Choosing moments to bound the energy of a C₁₁H₁₁ cation with one pentagon in the Hubbard model

The neutral parent is C₁₁H₁₁, with the SMILES [CH2]C1=CC(=C)C(=CC=C)C1=C. Its 11 carbons, numbered in that order, have one π orbital each, and the 11 bonds are 1–2–3–4–5, 6–7–8–9, 10–11, 2–10, 4–6 and 6–10. The Hamiltonian is H = −t Σ hᵢⱼ + U Σ nᵢ↑nᵢ↓, where hᵢⱼ = Σσ (c†ᵢσ cⱼσ + h.c.) hops along a bond. Here t = 1 and U = 1.5, so energies are in units of t.

E₀ is the lowest energy of this finite lattice model with 10 π electrons. Which of eight families of constraints raise a lower bound on it most cheaply?

Bounds are rounded outwards (lower ones down, upper ones up). Unless stated otherwise, gaps and percentages come from the printed numbers.

The Hückel levels are −2.377, −1.573, −1.299, −1, −0.366, 0, 0.407, 0.711, 1.388, 1.957 and 2.152, so 10 free electrons close a shell below a gap of 0.366, at a total of −13.23. With the interaction, the best determinant found, which breaks spin symmetry with |n↑ − n↓| up to 0.37, gives E₀ ≤ −9.7573, and a Lanczos vector of spin 0 over 213,444 determinants gives E₀ ≤ −10.2380. Their difference, 0.4807, serves as the correlation energy.

A ground state makes the matrix ⟨A†B⟩ positive semidefinite for A, B in any list of operators, and has ⟨A†(Σnᵢ − 10)⟩ = 0, so the least ⟨H⟩ under these conditions is a lower bound. The first list has 1, cᵢσ, nᵢ, nᵢ↑nᵢ↓, cᵢ↑cᵢ↓, the spins Sᵢ and their adjoints. Averaging over spin rotations leaves 407 unknown moments, and the bound is −13.2269. No state has the optimal moments found. They make atom 8 empty, single and double with probabilities p₀ = 0.000, p₁ = 1.000 and p₂ = 0.000, for which Cauchy–Schwarz limits √(⟨h₇₈⟩² + ⟨h₈₉⟩²) to √(8p₁)(√p₀ + √p₂) = 0.00, yet they have √(0.999² + 1.722²) = 1.99.

At atom 2 the equations of motion are
  [c₂↑, H] = −c₁↑ − c₃↑ − c₁₀↑ + 1.5n₂↓c₂↑,
  [n₂↓c₂↑, H] = 1.5n₂↓c₂↑ − (n₂↓c₁↑ − S⁻₂c₁↓ + c†₁↓c₂↑c₂↓) − (n₂↓c₃↑ − S⁻₂c₃↓ + c†₃↓c₂↑c₂↓) − (n₂↓c₁₀↑ − S⁻₂c₁₀↓ + c†₁₀↓c₂↑c₂↓).
They suggest some of these eight candidates, each taken together with adjoints, spin-rotated images and i ↔ j:
- Hubbard operators: nᵢ↓cᵢ↑ on the 11 atoms
- hops: Σσ c†ᵢσ cⱼσ on the 11 bonds
- triplet pairs: cᵢ↑cⱼ↑ on the 11 bonds
- spin-dressed electrons: Sᶻᵢcⱼ↑ + S⁻ᵢcⱼ↓ on the 11 bonds
- pair-dressed holes: c†ⱼ↓cᵢ↑cᵢ↓ on the 11 bonds
- spin-3/2 operators: S⁺ᵢcⱼ↓ on the 11 bonds
- assisted hops: Σσ (nᵢ,−σ − ½)c†ᵢσ cⱼσ on the 11 bonds
- two-site density matrices: ρ ⪰ 0 on the 11 bonds

Each round tries every candidate left. The table gives the share of the remaining gap that it closes, and in brackets the moments that it adds. Of those that close at least 2% and a third of the round's largest share, the best per added moment is kept. A row ends when its family is kept. We stop after six rounds. Figures for sets whose bounds aren't printed use unrounded values.

candidate | round 1 | round 2 | round 3 | round 4 | round 5 | round 6
Hubbard operators | 84% (165) | 75% (132)
hops | 35% (330) | 14% (308) | 0% (308) | 0.2% (308) | 2% (278) | 2% (278)
triplet pairs | 0% (55) | 1% (55) | 0% (55) | 0% (55) | 0.2% (40) | 0.2% (40)
spin-dressed electrons | 0% (436) | 49% (403) | 53% (601)
pair-dressed holes | 53% (410) | 27% (388) | 14% (586) | 21% (921)
spin-3/2 operators | 0% (287) | 3% (265) | 0% (265) | 6% (160) | 3% (160)
assisted hops | 40% (914) | 14% (881) | 0% (866) | <0.1% (866) | 0.3% (806) | 0.3% (806)
two-site density matrices | 39% (33)

round | added | moments | largest block | seconds for the kept set | E₀ ≥ | gap/correlation energy
1 | two-site density matrices | 440 | 22 | 0.5 | −12.0576 | 379%
2 | Hubbard operators | 572 | 22 | 0.7 | −10.7000 | 96%
3 | spin-dressed electrons | 1173 | 44 | 2.3 | −10.4531 | 45%
4 | pair-dressed holes | 2094 | 66 | 7.4 | −10.4090 | 36%
5 | spin-3/2 operators | 2254 | 66 | 8.3 | −10.4044 | 35%
6 | hops | 2532 | 66 | 11 | −10.4005 | 34%

The spin-dressed electrons work together with the two-site density matrices: they raise the bound by under 0.001 in round 1, but by 0.897 in round 2. Once the two-site density matrices are in, the gain from assisted hops falls from 1.204 to 0.260. Leaving one family out of the final set multiplies its gap by 1.05 (two-site density matrices), 2.2 (Hubbard operators), 2.4 (spin-dressed electrons), 1.24 (pair-dressed holes), 1.03 (spin-3/2 operators) and 1.02 (hops).

Here are some uncertified moments of the optima found, beside the trial state's. Spin correlations are left out where the energy needn't fix them yet.

moment | round 1 | round 2 | round 6 | trial state
⟨n₁⟩ | 0.684 | 0.867 | 0.819 | 0.751
⟨n₂⟩ | 0.929 | 0.936 | 0.933 | 0.934
⟨n₃⟩ | 0.843 | 0.875 | 0.827 | 0.730
⟨n₄⟩ | 0.934 | 0.937 | 0.932 | 0.935
⟨n₅⟩ | 0.696 | 0.865 | 0.828 | 0.752
⟨n₁↑n₁↓⟩ | 0.031 | 0.058 | 0.072 | 0.074
⟨n₂↑n₂↓⟩ | 0.081 | 0.169 | 0.172 | 0.179
⟨n₃↑n₃↓⟩ | 0.011 | 0.072 | 0.094 | 0.092
⟨n₄↑n₄↓⟩ | 0.076 | 0.170 | 0.173 | 0.180
⟨n₅↑n₅↓⟩ | 0.029 | 0.056 | 0.070 | 0.072
⟨h₁₂⟩ | 1.280 | 1.380 | 1.360 | 1.387
⟨h₂₃⟩ | 1.132 | 1.056 | 1.054 | 1.064
⟨h₂,₁₀⟩ | 0.896 | 0.746 | 0.765 | 0.717
⟨h₃₄⟩ | 1.115 | 1.032 | 1.038 | 1.049
⟨h₄₅⟩ | 1.256 | 1.361 | 1.331 | 1.362
⟨S₁·S₂⟩ | – | – | −0.256 | −0.251
⟨S₂·S₃⟩ | – | – | −0.142 | −0.129
⟨S₂·S₁₀⟩ | – | – | −0.080 | −0.061
⟨S₃·S₄⟩ | – | – | −0.138 | −0.124

The mean occupations per one-electron orbital, each rounded on its own, are:

level | round 1 | round 2 | round 6 | trial state
−2.377 | 1.991 | 1.984 | 1.981 | 1.978
−1.573 | 1.985 | 1.966 | 1.963 | 1.964
−1.299 | 1.996 | 1.945 | 1.940 | 1.948
−1.000 | 1.982 | 1.907 | 1.922 | 1.940
−0.366 | 1.935 | 1.361 | 1.578 | 1.867
0.000 | 0.010 | 0.598 | 0.398 | 0.078
0.407 | 0.023 | 0.133 | 0.093 | 0.090
0.711 | 0.005 | 0.069 | 0.053 | 0.058
1.388 | 0.050 | 0.027 | 0.036 | 0.036
1.957 | 0.007 | 0.004 | 0.017 | 0.020
2.152 | 0.017 | 0.006 | 0.019 | 0.021

With the multipliers checked in interval arithmetic, the families kept give −10.4005 ≤ E₀ ≤ −10.2380. For other values of U, here is the bracket with the first list and Hubbard operators, and the share of it that one more family closes.

U | 1 | 2 | 4 | 8 | 16
E₀ ≤ | −11.122 | −9.458 | −7.211 | −5.133 | −3.788
E₀ ≥ | −11.383 | −10.128 | −8.497 | −6.871 | −5.658
hops | 0% | 0% | 0% | 0% | 0%
triplet pairs | 0% | 0% | 0% | 0% | 0%
spin-dressed electrons | 56% | 50% | 47% | 49% | 52%
pair-dressed holes | 12% | 7% | 4% | 3% | 2%
spin-3/2 operators | 0% | 0% | 0% | 0% | 0%
assisted hops | 0% | 0.4% | 2% | 17% | 46%
two-site density matrices | 1% | 1% | 6% | 25% | 52%